Proving which of two geometries is lower

Example 1: the ozonide ion with its O1–O2 and O2–O3 bonds stretched to 1.80 Å, in 6-31G

A. The ozonide ion (O₃⁻, SMILES [O]O[O-], with its heavy atoms numbered from the left). Its nuclei are fixed at these points, in Å:
O1 0 −1.138 0.232
O2 0 0 −0.464
O3 0 1.138 0.232
We keep 19 electrons in 24 localized ROHF/6-31G orbitals of the doublet, and freeze 6 core electrons. They are 9 filled, 1 half filled, 2 empty valence and 12 outer. Its Hartree–Fock energy is −224.25614 hartree.

B. The ozonide ion (O₃⁻, SMILES [O]O[O-], with its heavy atoms numbered from the left), with its O1–O2 and O2–O3 bonds stretched from 1.33 to 1.80 Å. The nuclei that differ from A's are at O2 0 0.397 −0.707; O3 0 1.932 0.232. We keep 19 electrons in 24 localized ROHF/6-31G orbitals of the doublet, and freeze 6 core electrons. They are 9 filled, 1 half filled, 2 empty valence and 12 outer. Its Hartree–Fock energy is −224.21085 hartree.

Each has a Hamiltonian H in its orbitals, defined by its integrals rounded to doubles. Let E(A) and E(B) be their lowest doublet energies, in this finite basis and not the continuum. They are in millihartree, each measured from its own Hartree–Fock energy as rounded above. Hartree–Fock means the solution that our iterations reach, which need not be the lowest. Bounds are proved, rounding errors included, and other numbers are only computed. The bounds on each energy are rounded outwards, and their sums and differences come from the printed numbers. A solve can stop short of its optimum, usually by under 0.1 millihartree, so two solves of the same program can differ slightly. We want the change in total energy from A to B, with the nuclei fixed. Hartree–Fock puts it at 45.29, so it is D = 45.29 + E(B) − E(A).

To gauge the correlation, we look at some of the strongest pair excitations, which move both electrons of a filled orbital i to an empty one a. Each couples to Hartree–Fock by K = (ia|ia) and lies Δ above it, so mixing in that one alone changes the energy by Δ/2 − √(Δ²/4 + K²).
A. Pair excitations: σ(O1–O2) → σ*(O1–O2) has K = 213 and Δ = 2050, which give −21.9; p(O1) → outer pz(O1) has K = 118 and Δ = 2525, which give −5.5.
B. Pair excitations: s(O3) → σ*(O2–O3) has K = 128 and Δ = 1615, which give −10.1; px(O1) → outer px(O1) has K = 154 and Δ = 2437, which give −9.7.

A lower bound L comes from a semidefinite program that writes H − L as a sum of squares, plus terms that vanish at this electron number and spin. The P, Q and G conditions supply the squares O†O in which O is a sum of terms a_p a_q (P), of terms a†_p a†_q (Q), or of terms a†_p a_q and a constant (G). The T2′ condition supplies (C + u)†(C + u) + (C + v)(C + v)†, whose three-body parts cancel. Here C is a sum of cubic terms a†_p a_q a_r, and u and v are sums of single annihilators. We take the state with S_z = S, and use the terms of T2′ that change S_z by ½. The dual program minimizes the energy over one- and two-electron density matrices that give the vanishing terms a zero mean and no allowed square a negative one. No real state need have these relaxed density matrices. A square's mean is a quadratic form in its coefficients, so each condition says that this form's matrix has no negative eigenvalue. To write it, we normal-order the terms with respect to Hartree–Fock, and count distinct products of spin-orbital operators as orthonormal.

Upper bounds come from selected-CI trial states. For each energy we try two or more choices of orbitals and starting point, suggested by a rough solve with T2′ in full, and keep the most promising.

Errors don't cancel when we bound each energy separately: a lower bound on D needs lower bounds on the energies that it adds and upper bounds on those that it subtracts. We first compute a series of bounds on each energy, from cheap to costly. To see which of them matter for D, we then start from the cheapest and bring in the others one at a time. Each step goes where the slack is, as judged from the bounds already in use. We estimate each energy as its trial state's plus the second-order perturbation correction, and a bound's slack as its distance from that estimate. If a lower bound passes the estimate, we measure the slack from that bound instead. Where a second-order correction has too many terms to sum, we estimate it from a random sample of them. Until the sign of D is proved, we aim to prove the sign of its present estimate. A lower bound is raised by allowing T2′ on more index triples pqr, with any u and v. Occupied means filled or half filled in Hartree–Fock, and outer orbitals are the empty ones beyond the valence shells. We give the lowest eigenvalue of that T2′ matrix at the previous lower bound's relaxed density matrices, in thousandths. A negative eigenvalue is a violation, and any above −0.05 is shown as 0.

We start with the smallest trial states, and the lower bounds from P, Q and G alone:
energy | determinants | in | upper bound | correction | estimate | lower bound
E(A) | 3,000 | localized orbitals | −341.39 | −56.50 | −397.89 | −499.85
E(B) | 3,000 | natural orbitals | −288.33 | −139.31 | −427.64 | −559.49
So D ≥ 45.29 − 559.49 + 341.39 = −172.81 and D ≤ 45.29 − 288.33 + 499.85 = 256.81, and we estimate D ≈ 15.54.

Step 1, aiming to prove D > 0. The slack that we can reduce is 56.50 above E(A) and 131.85 below E(B).
We take the next lower bound on E(B), which allows T2′ on the 2400 triples with q and r occupied, where the lowest eigenvalue is −23.8. Then E(B) ≥ −539.09, which gains 20.40.
So D ≥ 45.29 − 539.09 + 341.39 = −152.41.

Step 2, aiming to prove D > 0. The slack that we can reduce is 56.50 above E(A) and 111.45 below E(B).
We take the next lower bound on E(B), which allows T2′ on the 6912 triples with at most one outer index, where the lowest eigenvalue is −75.7. Then E(B) ≥ −472.50, which gains 66.59.
So D ≥ 45.29 − 472.50 + 341.39 = −85.82.

Step 3, aiming to prove D > 0. The slack that we can reduce is 56.50 above E(A) and 44.86 below E(B).
We take the next trial state for E(A), of about 60,000 determinants. Then E(A) ≤ −381.90, which gains 40.51, and the correction of −19.17 makes the estimate −401.07.
So D ≥ 45.29 − 472.50 + 381.90 = −45.31.

Step 4, aiming to prove D > 0. The slack that we can reduce is 19.17 above E(A) and 44.86 below E(B).
We take the next lower bound on E(B), which allows T2′ on all 13824 triples, where the lowest eigenvalue is −7.7. Then E(B) ≥ −448.26, which gains 24.24.
So D ≥ 45.29 − 448.26 + 381.90 = −21.07.

Step 5, aiming to prove D > 0. The slack that we can reduce is 19.17 above E(A).
We take the next trial state for E(A), of about 300,000 determinants. Then E(A) ≤ −392.82, which gains 10.92, and the correction of −10.02 makes the estimate −402.84.
So D ≥ 45.29 − 448.26 + 392.82 = −10.15.

Step 6, aiming to prove D > 0. The slack that we can reduce is 10.02 above E(A).
We take the next trial state for E(A), of about 2.4 million determinants. Then E(A) ≤ −399.96, which gains 7.14, and the correction of −3.22 makes the estimate −403.18.
So D ≥ 45.29 − 448.26 + 399.96 = −3.01.

We have no more bounds that could help to prove D > 0. We narrow the interval from its other side.

Step 7. The slack that we can reduce is 96.67 below E(A) and 139.31 above E(B).
We take the next trial state for E(B), of about 60,000 determinants. Then E(B) ≤ −375.69, which gains 87.36, and the correction of −46.76 makes the estimate −422.45.
So D ≤ 45.29 − 375.69 + 499.85 = 169.45.

Step 8. The slack that we can reduce is 96.67 below E(A) and 46.76 above E(B).
We take the next lower bound on E(A), which allows T2′ on the 2400 triples with q and r occupied, where the lowest eigenvalue is −23.8. Then E(A) ≥ −468.24, which gains 31.61.
So D ≤ 45.29 − 375.69 + 468.24 = 137.84.

Step 9. The slack that we can reduce is 65.06 below E(A) and 46.76 above E(B).
We take the next lower bound on E(A), which allows T2′ on the 6912 triples with at most one outer index, where the lowest eigenvalue is −21.6. Then E(A) ≥ −427.69, which gains 40.55.
So D ≤ 45.29 − 375.69 + 427.69 = 97.29.

Step 10. The slack that we can reduce is 24.51 below E(A) and 46.76 above E(B).
We take the next trial state for E(B), of about 300,000 determinants. Then E(B) ≤ −397.67, which gains 21.98, and the correction of −22.08 makes the estimate −419.75.
So D ≤ 45.29 − 397.67 + 427.69 = 75.31.

Step 11. The slack that we can reduce is 24.51 below E(A) and 22.08 above E(B).
We take the next lower bound on E(A), which allows T2′ on all 13824 triples, where the lowest eigenvalue is −5.0. Then E(A) ≥ −407.57, which gains 20.12.
So D ≤ 45.29 − 397.67 + 407.57 = 55.19.

Step 12. The slack that we can reduce is 22.08 above E(B).
We take the next trial state for E(B), of about 2.9 million determinants. Then E(B) ≤ −414.76, which gains 17.09, and the correction of −10.17 makes the estimate −424.93.
So D ≤ 45.29 − 414.76 + 407.57 = 38.10.

In the end −3.01 ≤ D ≤ 38.10, which is about −1.9 to 23.9 kcal/mol, and its sign stays unproved. The estimated slack that remains is 27.72 in the lower bounds and 13.39 in the upper bounds.

Example 2: the nitrate radical with its N–O4 bond stretched to 1.70 Å, in the valence orbitals of 6-31G

The definitions and methods carry over from above, with every symbol now referring to this example.

A. The nitrate radical (NO₃, SMILES O=[N+]([O-])[O], with its heavy atoms numbered from the left). Its nuclei are fixed at these points, in Å:
O1 0 1.056 −0.609
N 0 0 0
O3 0 −1.056 −0.609
O4 0 0 1.219
We keep 23 electrons in 16 localized ROHF/6-31G valence orbitals of the doublet, freeze 8 core electrons and leave out everything beyond the span of the intrinsic atomic orbitals (built on a minimal ANO-RCC basis). They are 11 filled, 1 half filled and 4 empty valence. Its Hartree–Fock energy is −278.57732 hartree.

B. The nitrate radical (NO₃, SMILES O=[N+]([O-])[O], with its heavy atoms numbered from the left), with its N–O4 bond stretched from 1.22 to 1.70 Å. The nuclei that differ from A's are at O4 0 0 1.701. We keep 23 electrons in 16 localized ROHF/6-31G valence orbitals of the doublet, freeze 8 core electrons and leave out everything beyond the span of the intrinsic atomic orbitals (built on a minimal ANO-RCC basis). They are 11 filled, 1 half filled and 4 empty valence. Its Hartree–Fock energy is −278.49746 hartree.

Let E(A) and E(B) be their lowest doublet energies, in this finite basis and not the continuum. They are in millihartree, each measured from its own Hartree–Fock energy as rounded above. We want the change in total energy from A to B, with the nuclei fixed. Hartree–Fock puts it at 79.86, so it is D = 79.86 + E(B) − E(A).

A. Pair excitations: σ(O1–N) → σ*(O1–N) has K = 203 and Δ = 2809, which give −14.6; σ(N–O4) → σ*(N–O4) has K = 202 and Δ = 2814, which give −14.4.
B. Pair excitations: πx(N–O3) → πx*(O1–N–O3) has K = 131 and Δ = 991, which give −17.0; σ(N–O4) → σ*(N–O4) has K = 152 and Δ = 1566, which give −14.6.

Occupied means filled or half filled in Hartree–Fock.

We start with the smallest trial states, and the lower bounds from P, Q and G alone:
energy | determinants | in | upper bound | correction | estimate | lower bound
E(A) | 1,000 | natural orbitals | −241.72 | −54.28 | −296.00 | −352.18
E(B) | 3,000 | natural orbitals | −358.66 | −14.67 | −373.33 | −437.83
So D ≥ 79.86 − 437.83 + 241.72 = −116.25 and D ≤ 79.86 − 358.66 + 352.18 = 73.38, and we estimate D ≈ 2.53.

Step 1, aiming to prove D > 0. The slack that we can reduce is 54.28 above E(A) and 64.50 below E(B).
We take the next lower bound on E(B), which allows T2′ on the 2304 triples with q and r occupied, where the lowest eigenvalue is −43.9. Then E(B) ≥ −415.06, which gains 22.77.
So D ≥ 79.86 − 415.06 + 241.72 = −93.48.

Step 2, aiming to prove D > 0. The slack that we can reduce is 54.28 above E(A) and 41.73 below E(B).
We take the next trial state for E(A), of about 10,000 determinants. Then E(A) ≤ −284.47, which gains 42.75, and the correction of −6.89 makes the estimate −291.36.
So D ≥ 79.86 − 415.06 + 284.47 = −50.73.

We now estimate D ≈ −2.11.

Step 3, aiming to prove D < 0. The slack that we can reduce is 60.82 below E(A) and 14.67 above E(B).
We take the next lower bound on E(A), which allows T2′ on the 2304 triples with q and r occupied, where the lowest eigenvalue is −30.4. Then E(A) ≥ −325.44, which gains 26.74.
So D ≤ 79.86 − 358.66 + 325.44 = 46.64.

Step 4, aiming to prove D < 0. The slack that we can reduce is 34.08 below E(A) and 14.67 above E(B).
We take the next lower bound on E(A), which allows T2′ on all 4096 triples, where the lowest eigenvalue is −26.0. Then E(A) ≥ −296.31, which gains 29.13.
So D ≤ 79.86 − 358.66 + 296.31 = 17.51.

Step 5, aiming to prove D < 0. The slack that we can reduce is 14.67 above E(B).
We take the next trial state for E(B), of about 60,000 determinants. Then E(B) ≤ −372.29, which gains 13.63, and the correction of −0.85 makes the estimate −373.14.
So D ≤ 79.86 − 372.29 + 296.31 = 3.88.

Step 6, aiming to prove D < 0. The slack that we can reduce is 0.85 above E(B).
We take the next trial state for E(B), of about 300,000 determinants. Then E(B) ≤ −373.11, which gains 0.82, and the correction of −0.06 makes the estimate −373.17.
So D ≤ 79.86 − 373.11 + 296.31 = 3.06.

We have no more bounds that could help to prove D < 0. We narrow the interval from its other side.

Step 7. The slack that we can reduce is 6.89 above E(A) and 41.89 below E(B).
We take the next lower bound on E(B), which allows T2′ on all 4096 triples, where the lowest eigenvalue is −44.4. Then E(B) ≥ −378.79, which gains 36.27.
So D ≥ 79.86 − 378.79 + 284.47 = −14.46.

Step 8. The slack that we can reduce is 6.89 above E(A).
We take the next trial state for E(A), of about 50,000 determinants. Then E(A) ≤ −289.71, which gains 5.24, and the correction of −1.54 makes the estimate −291.25.
So D ≥ 79.86 − 378.79 + 289.71 = −9.22.

Step 9. The slack that we can reduce is 1.54 above E(A).
We take the next trial state for E(A), of about 250,000 determinants. Then E(A) ≤ −291.06, which gains 1.35, and the correction of −0.18 makes the estimate −291.24.
So D ≥ 79.86 − 378.79 + 291.06 = −7.87.

Step 10. The slack that we can reduce is 0.18 above E(A).
We take the next trial state for E(A), of about 1.9 million determinants. Then E(A) ≤ −291.22, which gains 0.16, and the correction of 0.00 makes the estimate −291.22.
So D ≥ 79.86 − 378.79 + 291.22 = −7.71.

In the end −7.71 ≤ D ≤ 3.06, which is about −4.8 to 1.9 kcal/mol, and its sign stays unproved. The estimated slack that remains is 10.71 in the lower bounds and 0.06 in the upper bounds.

Example 3: CoClH⁺ with its Co–Cl bond stretched to 2.95 Å (quintet), in 6-31G

The definitions and methods carry over from above, with every symbol now referring to this example.

A. CoClH⁺, linear at the metal. Its nuclei are fixed at these points, in Å:
Co 0 0 −0.74
Cl 0 0 1.31
H 0 0 −2.29
We keep 16 electrons in 28 localized ROHF/6-31G orbitals of the quintet, and freeze 28 core electrons. They are 6 filled, 4 half filled, 1 empty valence and 17 outer. Its Hartree–Fock energy is −1840.90015 hartree.

B. CoClH⁺, linear at the metal, with its Co–Cl bond stretched from 2.05 to 2.95 Å. The nuclei that differ from A's are at Cl 0 0 2.21. We keep 16 electrons in 28 localized ROHF/6-31G orbitals of the quintet, and freeze 28 core electrons. They are 6 filled, 4 half filled, 1 empty valence and 17 outer. Its Hartree–Fock energy is −1840.93568 hartree.

Let E(A) and E(B) be their lowest quintet energies, in this finite basis and not the continuum. They are in millihartree, each measured from its own Hartree–Fock energy as rounded above. We want the change in total energy from A to B, with the nuclei fixed. Hartree–Fock puts it at −35.53, so it is D = −35.53 + E(B) − E(A).

A. Pair excitations: dx²−y²(Co) → outer dx²−y²(Co) has K = 168 and Δ = 4021, which give −7.0; dz²(Co) → outer dz²(Co) has K = 147 and Δ = 4438, which give −4.9.
B. Pair excitations: σ(Co–H) → σ*(Co–H) has K = 93 and Δ = 671, which give −12.7; dx²−y²(Co) → outer dx²−y²(Co) has K = 168 and Δ = 4006, which give −7.0.

Occupied means filled or half filled in Hartree–Fock, and outer orbitals are the empty ones beyond the valence shells.

We start with the smallest trial states, and the lower bounds from P, Q and G alone:
energy | determinants | in | upper bound | correction | estimate | lower bound
E(A) | 995 | localized orbitals | −130.77 | −40.72 | −171.49 | −258.11
E(B) | 2,000 | localized orbitals | −134.68 | −14.77 | −149.45 | −211.92
So D ≥ −35.53 − 211.92 + 130.77 = −116.68 and D ≤ −35.53 − 134.68 + 258.11 = 87.90, and we estimate D ≈ −13.49.

Step 1, aiming to prove D < 0. The slack that we can reduce is 86.62 below E(A) and 14.77 above E(B).
We take the next lower bound on E(A), which allows T2′ on the 2800 triples with q and r occupied, where the lowest eigenvalue is −73.6. Then E(A) ≥ −222.56, which gains 35.55.
So D ≤ −35.53 − 134.68 + 222.56 = 52.35.

Step 2, aiming to prove D < 0. The slack that we can reduce is 51.07 below E(A) and 14.77 above E(B).
We take the next lower bound on E(A), which allows T2′ on the 12880 triples with q or r occupied, where the lowest eigenvalue is −25.2. Then E(A) ≥ −196.23, which gains 26.33.
So D ≤ −35.53 − 134.68 + 196.23 = 26.02.

Step 3, aiming to prove D < 0. The slack that we can reduce is 24.74 below E(A) and 14.77 above E(B).
We take the next lower bound on E(A), which allows T2′ on all 21952 triples, where the lowest eigenvalue is −2.2. Then E(A) ≥ −191.94, which gains 4.29.
So D ≤ −35.53 − 134.68 + 191.94 = 21.73.

Step 4, aiming to prove D < 0. The slack that we can reduce is 14.77 above E(B).
We take the next trial state for E(B), of about 39,000 determinants. Then E(B) ≤ −149.26, which gains 14.58, and the correction of −3.47 makes the estimate −152.73.
So D ≤ −35.53 − 149.26 + 191.94 = 7.15.

Step 5, aiming to prove D < 0. The slack that we can reduce is 3.47 above E(B).
We take the next trial state for E(B), of about 200,000 determinants. Then E(B) ≤ −151.88, which gains 2.62, and the correction of −1.39 makes the estimate −153.27.
So D ≤ −35.53 − 151.88 + 191.94 = 4.53.

Step 6, aiming to prove D < 0. The slack that we can reduce is 1.39 above E(B).
We take the next trial state for E(B), of about 990,000 determinants. Then E(B) ≤ −152.77, which gains 0.89, and the correction of −0.40 makes the estimate −153.17.
So D ≤ −35.53 − 152.77 + 191.94 = 3.64.

Step 7, aiming to prove D < 0. The slack that we can reduce is 0.40 above E(B).
We take the next trial state for E(B), of about 3 million determinants. Then E(B) ≤ −153.04, which gains 0.27, and the correction of −0.16 makes the estimate −153.20.
So D ≤ −35.53 − 153.04 + 191.94 = 3.37.

We have no more bounds that could help to prove D < 0. We narrow the interval from its other side.

Step 8. The slack that we can reduce is 40.72 above E(A) and 58.72 below E(B).
We take the next lower bound on E(B), which allows T2′ on the 2800 triples with q and r occupied, where the lowest eigenvalue is −116.4. Then E(B) ≥ −183.13, which gains 28.79.
So D ≥ −35.53 − 183.13 + 130.77 = −87.89.

Step 9. The slack that we can reduce is 40.72 above E(A) and 29.93 below E(B).
We take the next trial state for E(A), of about 5,000 determinants. Then E(A) ≤ −152.74, which gains 21.97, and the correction of −20.98 makes the estimate −173.72.
So D ≥ −35.53 − 183.13 + 152.74 = −65.92.

Step 10. The slack that we can reduce is 20.98 above E(A) and 29.93 below E(B).
We take the next lower bound on E(B), which allows T2′ on the 12880 triples with q or r occupied, where the lowest eigenvalue is −22.3. Then E(B) ≥ −163.37, which gains 19.76.
So D ≥ −35.53 − 163.37 + 152.74 = −46.16.

Step 11. The slack that we can reduce is 20.98 above E(A) and 10.17 below E(B).
We take the next trial state for E(A), of about 25,000 determinants. Then E(A) ≤ −167.53, which gains 14.79, and the correction of −15.16 makes the estimate −182.69.
So D ≥ −35.53 − 163.37 + 167.53 = −31.37.

Step 12. The slack that we can reduce is 15.16 above E(A) and 10.17 below E(B).
We take the next trial state for E(A), of about 120,000 determinants. Then E(A) ≤ −177.33, which gains 9.80, and the correction of −6.75 makes the estimate −184.08.
So D ≥ −35.53 − 163.37 + 177.33 = −21.57.

Step 13. The slack that we can reduce is 6.75 above E(A) and 10.17 below E(B).
We take the next lower bound on E(B), which allows T2′ on all 21952 triples, where the lowest eigenvalue is −3.7. Then E(B) ≥ −158.98, which gains 4.39.
So D ≥ −35.53 − 158.98 + 177.33 = −17.18.

Step 14. The slack that we can reduce is 6.75 above E(A).
We take the next trial state for E(A), of about 620,000 determinants. Then E(A) ≤ −182.18, which gains 4.85, and the correction of −2.67 makes the estimate −184.85.
So D ≥ −35.53 − 158.98 + 182.18 = −12.33.

Step 15. The slack that we can reduce is 2.67 above E(A).
We take the next trial state for E(A), of about 3 million determinants. Then E(A) ≤ −184.18, which gains 2.00, and the correction of −0.98 makes the estimate −185.16.
So D ≥ −35.53 − 158.98 + 184.18 = −10.33.

In the end −10.33 ≤ D ≤ 3.37, which is about −6.5 to 2.1 kcal/mol, and its sign stays unproved. The estimated slack that remains is 12.56 in the lower bounds and 1.14 in the upper bounds.